Ground state of 29 particles with the Coulomb repulsion 1/r in a 2D Mexican-hat trap

29 identical classical particles move in 2 dimensions, each with the energy U = ρ⁴/4 − ρ² at distance ρ from the centre. Each of the 406 pairs adds v = 1/r, with r the straight-line distance. Enclose the lowest energy E₀ over all configurations.

Bounds are rounded outwards (lower ones down, upper ones up). Gaps come from the printed bounds.

The tangent in r² at r = 2.69 gives v ≥ 0.55762 − 0.025687r² (rounded outwards). As Σ_pairs r² ≤ 29 Σρ², each particle is left with U − 0.744923ρ² ≥ −3.0448, and E₀ ≥ 138.0. A regular 29-gon at ρ = 2 has the distances 0.432, 0.86, 1.277, 1.68, 2.062, 2.421, 2.751, 3.049, 3.311, 3.534, 3.716, 3.854, 3.947, 3.994. Unrounded, they give v = 2.312, 1.163, 0.7830, 0.5954, 0.4849, 0.4131, 0.3635, 0.3280, 0.3020, 0.2830, 0.2691, 0.2595, 0.2533, 0.2504, with U = 0, so E₀ ≤ 233.8.

The best of 600 numerical descents (2 mirror lines), with its particles grouped by ρ, and with distances and energies from the unrounded positions:
particles | ρ | azimuths φ (°) | nearest r | ΣU | Σv within
1 | 0 | – | 1.414 | 0 | 0
10 | 1.415 | 18 54 90 126 162 198 234 270 306 342 | 0.75 to 0.78 | −10.000 | 27.305
18 | 2.11 to 2.16 | 0 20 40 60 80 100 120 140 160 180 200 220 240 260 280 300 320 340 | 0.73 to 0.74 | 11.853 | 72.689
Pairs between rows add 7.069 (1 with 2), 8.417 (1 with 3), 96.638 (2 with 3). The total, verified and rounded up, gives E₀ ≤ 213.98.

Let K(x, x′) = Σ_m K_m(ρ, ρ′) cos m(φ − φ′). If each K_m is a positive semidefinite form in a few functions of ρ, then Σ_ij K, with i = j included, is a sum of squares. Subtracting it and sharing the one-body terms among the pairs gives E₀ ≥ 406 min [v − 2K(x, x′) + W(x) + W(x′)] with W = [U − K(x, x)]/28. With functions adapted to the trial configuration above, a semidefinite program picks K at sampled positions, and the minimum is then bounded rigorously on small cells, and far out by the growth of U. Its dual, the relaxed optimum, is a pair distribution that no configuration need have. The table gives its (uncertified) particle count and mean ρ in zones cut midway between the rows above. Gaps are relative to 29a|v′(a)| = 39.4, with a = 0.736 the median nearest distance.
functions for m = 0, 1, … | relaxed optimum | lower bound | gap | seconds
4 2 2 1 1 | 0.77 at 0.57, 0.3 at 1.06, 27.93 at 1.96 | 188.9 | 64% | 7.2
5 3 2 2 2 2 1 1 1 | 1.34 at 0.64, 2.45 at 1.17, 25.21 at 1.98 | 204.64 | 24% | 7.8
6 5 4 4 3 3 3 2 2 1 1 1 1 | 0.16 at 0.52, 7.63 at 1.25, 21.21 at 2.08 | 212.15 | 4.6% | 10
8 7 6 6 5 5 5 4 4 3 3 3 2 2 2 1 1 1 1 | 0.95 at 0.42, 9.62 at 1.4, 18.43 at 2.13 | 213.79 | 0.48% | 57
11 9 9 8 8 7 7 7 6 6 5 5 5 4 4 4 3 3 2 2 2 2 1 1 1 1 | 1 at 0.09, 9.76 at 1.41, 18.24 at 2.13 | 213.85 | 0.33% | 130

A harmonic costs nothing on a thin ring where its own sum vanishes. On the trial's largest row, the unrounded angles give Σ_ij cos m(φ − φ′) = 0, 0.0009, 0, 5×10⁻⁷, 0, 4×10⁻⁵, 0, 0.08, 0, 0.12, 0, 5×10⁻⁵, 0, 1×10⁻⁵ for m = 1 to 14. Most of the best kernel's gap of 0.13 is lost in passing from sampled positions to whole cells.

The number n of particles with ρ < 0.6875 is 1 in the trial and 1 in the best kernel's relaxed optimum. Once n is fixed, pairs with two, one or no particles there can have separate minima. For n = 1 a new kernel gives 28 × 0.5291 + 378 × 0.52657 ≥ 213.85. One more kernel is made for n = 0 and one for n = 2 to 29 together (395 s in all), and each n takes the best bound from any kernel, the earlier ones included:
n | E, at least
0 | 213.89
1 | 213.85
2 | 214.02
3 | 214.28
4 to 29 | 214.52
Bounds above 213.98 rule out all but n = 0 and 1 for a ground state. In all, 213.85 ≤ E₀ ≤ 213.98, a gap of 0.33% against the tangent's 193%.